Frustrating spins 1 on a butterfly with four outer sites

All 8 sites have spin s = 1. H = Σ J Sᵢ·Sⱼ over 13 bonds:
J = 4 on 1–3, 1–4, 2–3, 2–4
J = 1 on 3–5, 3–7, 4–6, 4–8
J = x on 1–2, 1–5, 1–6, 2–7, 2–8
As x rises from 0, bound the first point x* at which the ground state's total spin changes.

Bounds are rounded outwards (lower ones down, upper ones up), and the intercepts and slopes of the states' lines are rounded up. Percentages come from the printed bounds.

Write H = A + xB. For x ≤ 0, Lieb–Mattis applies to the sublattices {1,2,5,6,7,8} and {3,4}, of spins 6×1 = 6 and 2×1 = 2, so S = 4. Let E be the lowest energy with S = 4, and F that of the other 8 sectors. Certified diagonalization (<0.1 s) gives, at x = 0:
S | multiplets | energy ≥ | slope ⟨B⟩ ≤
0 | 91 | −24.324 | 0.961
1 | 232 | −24.571 | 1.464
2 | 280 | −24.989 | 2.236
3 | 238 | −25.501 | 3.110
4 | 154 | −26.062 | 4.023
5 | 76 | −19.823 | 3.448
6 | 28 | −10.357 | 3.664
7 | 7 | 2.867 | 4.254
The one sector left out has energy ≥ 19.999.

Split B into solvable pieces, with S(…) summing spins:
  0.5 S₁·S(2,5,6) ≥ −0.5×1×(3 + 1) = −2; likewise S₂·S(1,7,8)
  0.5 S₁·S(5,6) ≥ −0.5×1×(2 + 1) = −1.5; likewise S₂·S(7,8)
Pairs in several pieces get their full J: 2×0.5 = 1 on 1–2, 1–5 (and pairs equivalent by symmetry). So B ≥ −2×2 − 2×1.5 = −7. By Weyl, F ≥ −25.501 − 7x while E's state at x = 0 gives E ≤ −26.061 + 4.023x, so x* ≥ 0.56/11.023 ≥ 0.0508.

E and F are concave, so they lie above their chords and below their states' lines ⟨A⟩ + x⟨B⟩. The spin holds while one of E's lines is under F's chords, and has changed once one of F's lines is under E's chords. A coarse scan first finds the spin changed at x = 1, so start there.
x = 1: E ≥ −23.109 with line −23.963 + 0.855x, and F ≥ −23.545 (S = 0) with line −23.718 + 0.174x.
  −26.061 + 4.023x minus F's chord is −0.56 at 0 and 1.507 at 1, so x* ≥ 1×0.56/2.067 ≥ 0.27.
  −23.718 + 0.174x minus E's chord is 2.344 at 0 and −0.435 at 1, so x* ≤ 1×2.344/2.779 ≤ 0.85.
x = 0.5: E ≥ −24.218 with line −25.825 + 3.217x, and F ≥ −24.092 (S = 3) with line −25.302 + 2.422x.
  [0, 0.5] is safe: at worst, at 0.5, −24.216 < −24.092.
  −25.825 + 3.217x minus F's chord is −0.1245 at 0.5 and 0.937 at 1, so x* ≥ 0.5 + 0.5×0.1245/1.0615 ≥ 0.55.
  −23.718 + 0.174x minus E's chord is 0.587 at 0.5 and −0.435 at 1, so x* ≤ 0.5 + 0.5×0.587/1.022 ≤ 0.79.
x = 0.7: E ≥ −23.637 with line −25.412 + 2.537x, and F ≥ −23.699 (S = 0) with line −24.231 + 0.762x.
  −25.825 + 3.217x minus F's chord is −0.1245 at 0.5 and 0.1259 at 0.7, so x* ≥ 0.5 + 0.2×0.1245/0.2504 ≥ 0.599.
  −24.231 + 0.762x minus E's chord is 0.368 at 0.5 and −0.0606 at 0.7, so x* ≤ 0.5 + 0.2×0.368/0.4286 ≤ 0.672.
x = 0.65: E ≥ −23.769 with line −25.547 + 2.738x, and F ≥ −23.755 (S = 3) with line −25.088 + 2.052x.
  [0.5, 0.65] is safe: at worst, at 0.65, −23.767 < −23.755.
  −25.547 + 2.738x minus F's chord is −0.0123 at 0.65 and 0.0686 at 0.7, so x* ≥ 0.65 + 0.05×0.0123/0.0809 ≥ 0.657.
  −24.231 + 0.762x minus E's chord is 0.0333 at 0.65 and −0.0606 at 0.7, so x* ≤ 0.65 + 0.05×0.0333/0.0939 ≤ 0.668.
x = 0.67: E ≥ −23.7144 with line −25.4965 + 2.6599x, and F ≥ −23.722 (S = 0) with line −24.248 + 0.7853x.
  −25.4965 + 2.6599x minus F's chord is −0.012565 at 0.65 and 0.007633 at 0.67, so x* ≥ 0.65 + 0.02×0.012565/0.020198 ≥ 0.6624.
  −24.248 + 0.7853x minus E's chord is 0.031445 at 0.65 and −0.007449 at 0.67, so x* ≤ 0.65 + 0.02×0.031445/0.038894 ≤ 0.6662.
x = 0.665: E ≥ −23.7278 with line −25.5096 + 2.6796x, and F ≥ −23.7259 (S = 0) with line −24.2504 + 0.7889x.
  [0.65, 0.665] is safe: at worst, at 0.665, −23.727 < −23.726.
  −25.4965 + 2.6599x minus F's chord is −0.0017665 at 0.665 and 0.007633 at 0.67, so x* ≥ 0.665 + 0.005×0.0017665/0.0093995 ≥ 0.6659.
  −24.2504 + 0.7889x minus E's chord is 0.0020185 at 0.665 and −0.007437 at 0.67, so x* ≤ 0.665 + 0.005×0.0020185/0.0094555 ≤ 0.6661.

So 0.6659 ≤ x* ≤ 0.6661. The width is 0.030% of the lower end, and Weyl's bound reached 7.6% of that end. To first order in x, S = 0 would cross at (−24.324 + 26.062)/(4.023 − 0.961) ≈ 0.568. Classical spins start to cant near 0.764. Further diagonalization finds a ground state with S = 0 at x = 0.668, 1 and 1.5; S = 4 at x = 2 and 3; S = 3 at x = 5; S = 2 at x = 10.